Spin conditions in density-matrix bounds: NbH₂, (7e, 8o)

The model geometry, chosen for the quartet, is C2v, with these bond lengths in Å: each Nb–H 1.78. Angle: H1–Nb–H2 114°. H is the Coulomb Hamiltonian of 7 electrons in the 8 natural orbitals of a CASSCF/def2-SVP (core potential on Nb) solution, averaged equally over ⁴B₁ and ²A₂, with 4 inner orbitals (2 a₁, 1 b₁, 1 b₂) kept full. This finite model is defined by its integrals in double precision, and its lower bounds say nothing about the continuum.

Orbitals (C2v labels; main atomic weights):
1 (a₁): σ(Nb–H); H 1s 70%, Nb 5s 15%
2 (b₂): σ(Nb–H); H 1s 68%, Nb 4d 30%
3 (a₁): on Nb; Nb 4d 65%, Nb 5s 31%
4 (a₁), 5 (b₁), 6 (a₂): Nb 4d
7 (b₂): σ*(Nb–H); Nb 4d 51%, H 1s 31%, non-valence 18%
8 (a₁): σ*(Nb–H); Nb 5s 45%, H 1s 28%, non-valence 11%

The determinant Φ with occupations |22111000⟩ and unpaired spins up lies at −57.4289 hartree. E is H's lowest quartet eigenvalue, in millihartree (mEh) from there, and −E will be called the correlation energy. How much does each way of imposing the spin tighten the lower bound, and can the bounds order the quartet and the doublet of this H?

Energy bounds are rounded outwards (lower ones down, upper ones up). The gaps and percentages that follow come from the printed numbers.

⟨H⟩ is linear in the one- and two-electron density matrices (the moments), so its minimum under conditions that every state obeys is a lower bound, here certified in interval arithmetic. The minimizing moments are called the optimum. With annihilators a, occupations n = a†a and their total N, ⟨B†B⟩ ≥ 0 for any linear combination B of monomials aa (D), a†a† (Q) or a†a (G). For aaa (T1) or a†aa (T2), the three-electron terms cancel in ⟨B†B + BB†⟩ ≥ 0. T2′ is ⟨B†B + CC†⟩ ≥ 0, where C is of type a†aa and B adds single annihilators to it.

Full CI (344 ⁴B₁ functions) gives a state Ψ with the leading weights |22111000⟩ 0.958, |11111011⟩ 0.014, |20111020⟩ 0.0058, |20111002⟩ 0.0041, |02111002⟩ 0.0038, |12111001⟩ 0.0033 and occupations 1.968, 1.960, 0.999, 0.998, 0.999, 0.004, 0.036, 0.036. Another quartet lies only about 3.7 mEh higher, so an optimum may resemble a mixture of states more than Ψ. Ψ proves E ≤ −38.570 and is numerically exact, so a lower bound's gap to that is its own slack. The lowest doublet (²A₂, led by |22200100⟩ 0.464, |22020100⟩ 0.259) is at most −0.387, the lowest sextet (⁶A₁, led by |21111100⟩ 0.914, |11111101⟩ 0.035) is at most 85.0 and the lowest octet (⁸A₁, led by |11111101⟩ 0.931, |10111111⟩ 0.069) is at most 439.8.

With only ⟨X(N − 7)⟩ = 0, for X = 1 or a†a, every spin is admitted. ⟨X(S_z − 3/2)⟩ = 0 admits every S ≥ 3/2. ⟨S²⟩ = 15/4 on spin-averaged moments admits mixtures, such as 5/8 doublet and 3/8 sextet (5/8×3/4 + 3/8×35/4 = 15/4). Those trial states give 5/8×(−0.387) + 3/8×85.0 ≈ 31.6, which is above E, so this mixture does no harm. One can also fix ⟨S²⟩ together with any S_z of the quartet. In the top component, S_z = 3/2, which is Ψ's and has 5 ↑ and 2 ↓ electrons, ⟨S₋S₊⟩ = 15/4 − 3/2×5/2 = 0, so ⟨XS₊⟩ = 0 as well.

Lower bounds on E, with gaps over the correlation energy (– was not run):
imposed | moments | DQG | DQG+T1 | DQG+T1+T2′ | seconds | ⟨S²⟩ at DQG
no spin | 337 | −54.24 (41%) | −48.90 (27%) | −40.66 (5.4%) | 0.1/0.3/1.9 | 3.49
S², averaged | 337 | −53.27 (38%) | −47.86 (24%) | −40.62 (5.3%) | 0.1/0.2/1.4 | 3.75
S_z = 3/2 alone | 840 | −42.67 (11%) | −39.747 (3.1%) | – | 0.4/0.9 | 3.76
S², S_z = 1/2 | 840 | −52.21 (35%) | −46.29 (20%) | – | 0.4/0.8 | 3.75
S², S_z = 3/2, S₊ | 840 | −42.17 (9.3%) | −39.667 (2.8%) | −38.624 (0.14%) | 0.5/0.9/7.0 | 3.75

The top component closes 76% of the averaged DQG gap. In a true quartet, the projection theorem gives that component's n↑, n↓ = n/2 ± 2/5 ⟨s·S⟩ for an orbital with occupation n and spin s. At the DQG optima (uncertified):
orbital | n↑, n↓ in Ψ | top component | averaged n | averaged ⟨s·S⟩ | implied n↑, n↓
1 | 0.985, 0.982 | 0.983, 0.978 | 1.954 | 0.002 | 0.978, 0.976
2 | 0.981, 0.979 | 0.980, 0.974 | 1.946 | 0.012 | 0.978, 0.968
3 | 0.998, 0.002 | 0.991, 0.004 | 0.949 | 1.136 | 0.929, 0.020
4 | 0.997, 0.001 | 0.978, 0.002 | 0.840 | 1.057 | 0.843, −0.003
5 | 0.998, 0.001 | 0.881, 0.002 | 0.766 | 0.941 | 0.759, 0.007
6 | 0.003, 0.001 | 0.145, 0.003 | 0.454 | 0.589 | 0.463, −0.009
7 | 0.019, 0.017 | 0.021, 0.019 | 0.047 | 0.001 | 0.024, 0.023
8 | 0.019, 0.017 | 0.021, 0.018 | 0.045 | 0.012 | 0.027, 0.018
No quartet has n₄↓ = −0.003 or n₆↓ = −0.009.

With S_z = 3/2 alone, the DQG optimum breaks ⟨XS₊⟩ = 0 for X = a†₃↓a₃↑.
term of XS₊ | Ψ | that optimum
a†₁↑a†₃↓a₃↑a₁↓ | −0.001 | −0.002
a†₂↑a†₃↓a₃↑a₂↓ | −0.001 | 0.000
n₃↓ − n₃↑n₃↓ | 0.001 | 0.005
a†₃↓a†₄↑a₄↓a₃↑ | 0.001 | 0.003
a†₃↓a†₅↑a₅↓a₃↑ | 0.001 | 0.002
a†₃↓a†₆↑a₆↓a₃↑ | 0.000 | 0.001
a†₃↓a†₇↑a₇↓a₃↑ | −0.001 | 0.000
a†₃↓a†₈↑a₈↓a₃↑ | −0.001 | −0.001
sum | −0.001 (0 before rounding) | 0.008

Even in the top component, the DQG optimum violates T1, for example on orbitals 2 [σ(Nb–H)], 5, 6 [Nb 4d] and 7, 8 [σ*(Nb–H)]. Take B₁ = a₆↑a₅↑a₂↑ and B₂ = a₈↑a₇↑a₂↑ (braces are anticommutators).
rounded mean of | Ψ | DQG
{B₁†, B₁} = n₂↑n₅↑n₆↑ + (1−n₂↑)(1−n₅↑)(1−n₆↑) = 1 − n₂↑ − n₅↑ − n₆↑ + n₂↑n₅↑ + n₂↑n₆↑ + n₅↑n₆↑ | 0.001 | 0.024
{B₂†, B₂} = n₂↑n₇↑n₈↑ + (1−n₂↑)(1−n₇↑)(1−n₈↑) | 0.000 | 0.002
{B₁†, B₂} = [n₂↑ + (1−n₂↑)]a†₅↑a†₆↑a₈↑a₇↑ = a†₅↑a†₆↑a₈↑a₇↑ | 0.000 | 0.015
In the last column the cross term's size exceeds the Cauchy–Schwarz limit √(0.024×0.002) = 0.007. For B = B₁ − 2B₂, ⟨B†B + BB†⟩ = 0.024 + 4×0.002 − 4×0.015 = −0.028, against 0.001 in Ψ. Alone, this 2×2 block gives E ≥ −42.14, closing 0.8% of the gap.

There too, the DQG optimum violates T2, for example on orbitals 5, 6 [Nb 4d] and 7, 8 [σ*(Nb–H)]. Take B₁ = a†₇↓a₆↑a₅↑ and B₂ = a†₇↓a₈↑a₇↑.
rounded mean of | Ψ | DQG
{B₁†, B₁} = n₅↑n₆↑(1−n₇↓) + (1−n₅↑)(1−n₆↑)n₇↓ = n₇↓ + n₅↑n₆↑ − n₅↑n₇↓ − n₆↑n₇↓ | 0.0015 | 0.0211
{B₂†, B₂} = n₇↑(1−n₇↓)n₈↑ + (1−n₇↑)n₇↓(1−n₈↑) | 0.0014 | 0.0062
{B₁†, B₂} = [(1−n₇↓) + n₇↓]a†₅↑a†₆↑a₈↑a₇↑ = a†₅↑a†₆↑a₈↑a₇↑ | 0.0000 | 0.0148
In the last column the cross term's size exceeds the Cauchy–Schwarz limit √(0.0211×0.0062) = 0.0114. For B = B₁ − 2B₂, ⟨B†B + BB†⟩ = 0.0211 + 4×0.0062 − 4×0.0148 = −0.0133, against 0.0071 in Ψ. Alone, this 2×2 block gains next to nothing.

With averaged moments, the DQG optimum violates T1, for example on orbitals 3 [on Nb] and 6 [Nb 4d]. For B = a₆↑a₃↓a₃↑, {B†, B} = n₃↑n₃↓n₆↑ + (1−n₃↑)(1−n₃↓)(1−n₆↑) = 1 − n₃↑ − n₃↓ − n₆↑ + n₃↑n₃↓ + n₃↑n₆↑ + n₃↓n₆↑ has the mean 0.001 in the averaged Ψ, but −0.008 in that optimum.

The doublet is bounded with averaged moments and ⟨S²⟩ = 3/4. With the top component's bounds and the two trial energies, that encloses its height above the quartet.
conditions | doublet ≥ | at least | at most
DQG | −28.6 | −28.6 − (−38.570) = 9.970 | −0.387 − (−42.17) = 41.783
DQG+T1 | −20.5 | −20.5 − (−38.570) = 18.070 | −0.387 − (−39.667) = 39.280
DQG+T1+T2′ | −8.46 | −8.46 − (−38.570) = 30.110 | −0.387 − (−38.624) = 38.237
DQG proves that the quartet is the lower of the two in these orbitals, and the last rung pins the splitting to a width of 8.127, or 21% of the trial energies' difference.